Certifying the spin gap of a C₁₁H₁₁ radical with one square in the Hubbard model

The molecule is C₁₁H₁₁, with the SMILES [CH2]C(=C)C=CC=C1C=CC1=C. Its 11 carbons, numbered in that order, have one π orbital each, and the 11 bonds are 1–2–3, 4–5–…–11, 2–4 and 7–10. The Hamiltonian is H = −t Σ hᵢⱼ + U Σ nᵢ↑nᵢ↓, where hᵢⱼ = Σσ (c†ᵢσ cⱼσ + h.c.) hops along a bond. Here t = 1 and U = 1, so energies are in units of t.

For 11 π electrons in this finite lattice model, E(S) is the lowest energy with total spin S. Which spin lies lowest, and by how much?

Bounds are rounded outwards (lower ones down, upper ones up). Gaps and percentages come from the rounded numbers.

The Hückel levels are ±2.291, ±1.888, ±1.260, ±0.670, ±0.387 and 0, so 11 free electrons leave an open shell, with one in the orbital at 0. That level is spanned by |1⟩ − |3⟩. Atoms 1, 3, 4, 6, 8 and 10 form one sublattice, against five in the other, so Lieb's theorem gives S = 1/2, but not the size of the gap. The table has the first four of the six possible spins.

S | multiplets | free electrons | E(S) ≤ (Lanczos vector)
1/2 | 104,544 | −12.99 | −10.601
3/2 | 81,675 | −12.22 | −10.006
5/2 | 24,200 | −10.88 | −8.969
7/2 | 2,904 | −8.36 | −6.901

The trial states suggest Δ = E(3/2) − E(1/2) ≈ 0.595, but a positive lower bound on Δ needs a lower bound on E(3/2) above −10.601. We minimize ⟨H⟩ over moments for which ⟨A†B⟩ is a positive semidefinite matrix, and verify the dual solution in interval arithmetic. The sector enters as ⟨A†Z⟩ = 0 for Z = Σnᵢ − 11 and the total Sᶻ − S and S⁺, which annihilate a multiplet's top state. Moments are averaged over particle–hole conjugation and the symmetry (1↔3). Rung 0 draws A and B from 1, cᵢσ, nᵢ, nᵢ↑nᵢ↓, cᵢ↑cᵢ↓ and the spins Sᵢ, and each later rung adds a family, all together with adjoints, spin-rotated images and i ↔ j.

rung | added | moments | seconds | E(1/2) ≥ | E(3/2) ≥ | Δ ≥ | Δ ≤
0 | – | 387 and 387 | 0.4 | −12.993 | −12.219 | −1.618 | 2.987
1 | nᵢ↓cᵢ↑ on the 11 atoms | 524 and 524 | 0.6 | −10.789 | −10.206 | 0.395 | 0.783
2 | Sᶻᵢcⱼ↑ + S⁻ᵢcⱼ↓ on the 11 bonds | 1044 and 1044 | 2.9 | −10.682 | −10.095 | 0.506 | 0.676
3 | Sᶻᵢcₖ↑ + S⁻ᵢcₖ↓ on the 12 pairs i, k two bonds apart | 1947 and 1947 | 12 | −10.638 | −10.069 | 0.532 | 0.632
4 | nᵢcⱼ↑ on the 11 bonds | 3006 and 3006 | 42 | −10.632 | −10.056 | 0.545 | 0.626
5 | c†ⱼ↓cᵢ↑cᵢ↓ on the 11 bonds | 4327 and 4327 | 86 | −10.617 | −10.037 | 0.564 | 0.611

Rung 1 is the first to prove Δ > 0, and the last bracket is 7.9% as wide as the expected gap. For the other spins, rung 1 without the condition on S⁺ gives E(S) ≥ −9.078 for all S ≥ 5/2. So the ground state is a doublet, and these bounds put every other spin at least 0.564 higher. The differences of each rung's two lower bounds, 0.583, 0.587, 0.569, 0.576 and 0.580 from rung 1 on, are only estimates. At rung 3, a rotation-invariant mixture with only ⟨S²⟩ ≥ 15/4 has 957 moments and gives E(3/2) ≥ −10.640, a loss of 0.571. Keeping Sᶻ = 3/2 but dropping the condition on S⁺ gives −10.069, with no loss at these digits.

Some uncertified moments at rung 5, beside the symmetry-averaged trial states', are:

moment | S = 1/2, optimum | S = 1/2, trial | S = 3/2, optimum | S = 3/2, trial
⟨Sᶻ₁⟩ | 0.268 | 0.274 | 0.331 | 0.334
⟨Sᶻ₂⟩ | −0.032 | −0.033 | −0.032 | −0.033
⟨Sᶻ₄⟩ | 0.016 | 0.015 | 0.215 | 0.229
⟨Sᶻ₅⟩ | −0.014 | −0.016 | 0.054 | 0.056
⟨Sᶻ₆⟩ | 0.007 | 0.006 | 0.113 | 0.118
⟨Sᶻ₇⟩ | −0.010 | −0.012 | 0.165 | 0.178
⟨Sᶻ₈⟩ | 0.003 | 0.002 | 0.042 | 0.020
⟨Sᶻ₉⟩ | −0.008 | −0.011 | 0.253 | 0.260
⟨h₁₂⟩ | 1.247 | 1.254 | 1.154 | 1.152
⟨h₂₄⟩ | 0.842 | 0.828 | 1.024 | 1.031
⟨h₄₅⟩ | 1.533 | 1.548 | 1.054 | 1.021
⟨h₅₆⟩ | 1.031 | 1.018 | 1.412 | 1.448
⟨h₆₇⟩ | 1.454 | 1.469 | 0.917 | 0.873
⟨h₇₈⟩ | 0.846 | 0.833 | 1.165 | 1.187
⟨h₇,₁₀⟩ | 0.626 | 0.623 | 0.619 | 0.611
⟨h₈₉⟩ | 1.472 | 1.488 | 1.050 | 1.085
electrons per orbital at −0.670 | 1.963 | 1.965 | 1.915 | 1.955
electrons per orbital at −0.387 | 1.928 | 1.949 | 1.051 | 1.012
electrons per orbital at 0.000 | 1.000 | 1.000 | 1.000 | 1.000
electrons per orbital at 0.387 | 0.072 | 0.051 | 0.949 | 0.988
electrons per orbital at 0.670 | 0.037 | 0.035 | 0.085 | 0.045

For other values of U the first rungs give these lower bounds on Δ.

U | E(1/2) ≤ | E(3/2) ≤ | difference | rung 1 | rung 2 | rung 3
2 | −8.666 | −8.196 | 0.470 | −0.012 | 0.267 | 0.318
4 | −5.989 | −5.693 | 0.296 | −0.523 | −0.041 | 0.070
8 | −3.471 | −3.329 | 0.142 | −0.645 | −0.184 | −0.018
16 | −1.824 | −1.759 | 0.065 | −0.428 | −0.142 | −0.009